The ground-state spin of V₈Cr₆ as a tetrakis hexahedron

Sites 1, 3, 5, 8, 11, 13 are Cr³⁺ (s = 3/2); sites 2, 4, 6, 7, 9, 10, 12, 14 are V⁴⁺ (s = 1/2). H = Σ J Sᵢ·Sⱼ over 36 bonds (model values, cm⁻¹):
J = 20 on 2–4, 2–7, 2–12, 4–6, 4–10, 6–7, 6–9, 7–14, 9–10, 9–14, 10–12, 12–14
J = 10 on the path 1–2–…–6, the path 10–11–…–14, 1–4, 1–6, 1–7, 2–13, 3–10, 3–12, 5–9, 5–10, 6–8, 7–8, 7–13, 8–9, 8–14, 9–11, 11–14
Without diagonalizing, which total spin from 0 to 13 has the least energy E(S)? M is the total Sᶻ.

Bounds, including those in the coupled state's steps, are rounded outwards (lower ones down, upper ones up) unless marked “about”. Differences and the percentage come from the printed bounds.

Lieb–Mattis fails on the loop 1–2–4–1, with its 3 antiferromagnetic bonds. A best collinear state turns 2, 4, 6, 7, 9, 10, 12, 14 down and frustrates 12 bonds, for an energy −240 + 2×60 = −120 and |M| = 5.

S(A) sums the spins on the sites A, and a ⊗ b → c gives the sizes of two spins and of their sum. In a coupled state Sᵢ acts as gᵢS(A) (projection theorem), with g = 1 at first. Joining A to B adds the energy K times the product S(A)·S(B), where K = Σ J gᵢgⱼ over the bonds between them:
  Align S(1,3) to 3: g = 1/2.
  Align S(4,6,10) to 3/2: g = 1/3, inner bonds 2×20×0.25 = 10.
  Align S(8,13) to 3: g = 1/2.
  Align S(9,12,14) to 3/2: g = 1/3, inner bonds 2×20×0.25 = 10.
  S(1,3) with S₂, 3 ⊗ 1/2 → 5/2: product (8.75 − 12 − 0.75)/2 = −2, K = 2×10×(1/2) = 10, energy −20; g scales by (12 − 2)/8.75 = 8/7 and −1/7.
  S₇ with S(8,13), 1/2 ⊗ 3 → 5/2: product (8.75 − 0.75 − 12)/2 = −2, K = 2×10×(1/2) = 10, energy −20; g scales by (0.75 − 2)/8.75 = −1/7 and 8/7.
  S(1,2,3) with S₅, 5/2 ⊗ 3/2 → 4: product (20 − 8.75 − 3.75)/2 = 3.75, K = 0, energy 0; g scales by (8.75 + 3.75)/20 = 5/8 and 3/8.
  S(7,8,13) with S₁₁, 5/2 ⊗ 3/2 → 4: product (20 − 8.75 − 3.75)/2 = 3.75, K = 0, energy 0; g scales by (8.75 + 3.75)/20 = 5/8 and 3/8.
  S(7,8,11,13) with S(9,12,14), 4 ⊗ 3/2 → 5/2: product (8.75 − 20 − 3.75)/2 = −7.5, K = 20×(−5/56)×(1/3) + 4×10×(1/3)×(5/14) + 3×10×(1/3)×(3/8) = 95/12, energy −59.375; g scales by (20 − 7.5)/8.75 = 10/7 and −3/7.
  S(1,2,3,5) with S(4,6,10), 4 ⊗ 3/2 → 5/2: product (8.75 − 20 − 3.75)/2 = −7.5, K = 4×10×(1/3)×(5/14) + 20×(−5/56)×(1/3) + 3×10×(1/3)×(3/8) = 95/12, energy −59.375; g scales by (20 − 7.5)/8.75 = 10/7 and −3/7.
  S(1…6,10) with S(7,8,9,11,12,13,14), 5/2 ⊗ 5/2 → 5: product (30 − 8.75 − 8.75)/2 = 6.25, K < −2.011, energy < −12.56.
So min E ≤ 2×10 − 2×20 − 2×59.375 − 12.56 = −151.31, with S = 5. A matrix-product state certifies E(6) ≤ −165.52. Any sector with a lower bound above that is out.

Split H − (500/7)M into solvable pieces and their symmetry images, whose minima add up to a lower bound. M′ is a piece's own M:
  (10/7) S₂·S(1,3,13) − (50/7)M′ is least at 1/2 ⊗ 9/2 → 4: (10/7)×(−11/4) − (50/7)×4 = −65/2 [8 images]
  (40/7) S₂·S(4,7,12) is least at 1/2 ⊗ 3/2 → 1: (40/7)×(−5/4) = −50/7 [8 images]
  (15/7) S(1,2,4)² − (75/7)M′ is least at spin 3/2: (15/7)×(15/4) − (75/7)×(3/2) = −225/28 [24 images]
Bonds in several pieces get their full J: 2×30/7 + 10/7 = 10 on 1–2; 2×40/7 + 2×30/7 = 20 on 2–4 (and bonds equivalent by symmetry). The pieces' fields total 4×75/7 + 4×50/7 = 500/7 on 1, 3, 5, 8, 11, 13; 6×75/7 + 50/7 = 500/7 on 2, 4, 6, 7, 9, 10, 12, 14. Subtract the squares' s(s+1) terms, 270. The sum is −8×65/2 − 8×50/7 − 24×225/28 − 270 = −780, so at M = S, E(S) ≥ −780 + (500/7)S. That reaches −165.52 at S ≈ 8.60, and excludes S ≥ 9.

A moment bound minimizes ⟨H⟩ requiring only ⟨O†O⟩ ≥ 0 for spin polynomials O of a given degree (at degree 3, scalars and vectors on connected sites), and that S² acts as S(S+1) in the moments used. Optimality adds two facts about a sector's lowest state: ⟨[H, Sᵢ·Sⱼ×Sₖ]⟩ = 0, and ⟨[O, [H, O]]⟩ ≥ 0 for O = Σ c Sᵢ·Sⱼ. Certified bounds on E(S) (costs are for S = 6), with a dash where one wasn't run:
S | multiplets | degree 1 (7 moments, <0.1 s) ≥ | degree 2 (120, 0.1 s) ≥ | + optimality (120, 0.3 s) ≥ | + degree 3 (933, 2 s) ≥ | trial ≤
0 | 6332 | −236.26 | −145.89 | – | – | –
1 | 17,324 | −238.40 | −147.67 | – | – | –
2 | 23,985 | −242.68 | −150.55 | – | – | –
3 | 25,341 | −249.11 | −154.63 | – | – | –
4 | 22,243 | −257.68 | −160.10 | – | – | –
5 | 16,687 | −268.40 | −167.00 | −165.88 | −163.50 | −162.96
6 | 10,790 | −281.26 | −171.35 | −169.91 | −166.09 | −165.52
7 | 5998 | −291.99 | −162.34 | −160.92 | −157.04 | −156.19
8 | 2834 | −288.41 | −139.07 | – | – | –
The spins not listed are already excluded.

Degree 1 removes none; degree 2 removes S = 0 to 4, 7 and 8; optimality removes none; degree 3 removes S = 5. E(6) is enclosed to 0.57 cm⁻¹ (0.34% of 165.52). So the ground state has S = 6, and not the collinear 5. The lowest level of another spin lies between −163.5 + 165.52 = 2.02 and −162.96 + 166.09 = 3.13 cm⁻¹ higher. In H − hM, no higher spin crosses before h = −157.04 + 165.52 = 8.48 cm⁻¹, about 9.1 T at g = 2 (0.9337 cm⁻¹ per tesla).

Uncertified mean ⟨Sᶻᵢ⟩ at M = S = 6 in the last relaxation (trial state in brackets): 1.37 (1.38) on {1,3,5,8,11,13}, −0.28 (−0.28) on {2,4,6,7,9,10,12,14}. Over all sites they add up to M, apart from rounding.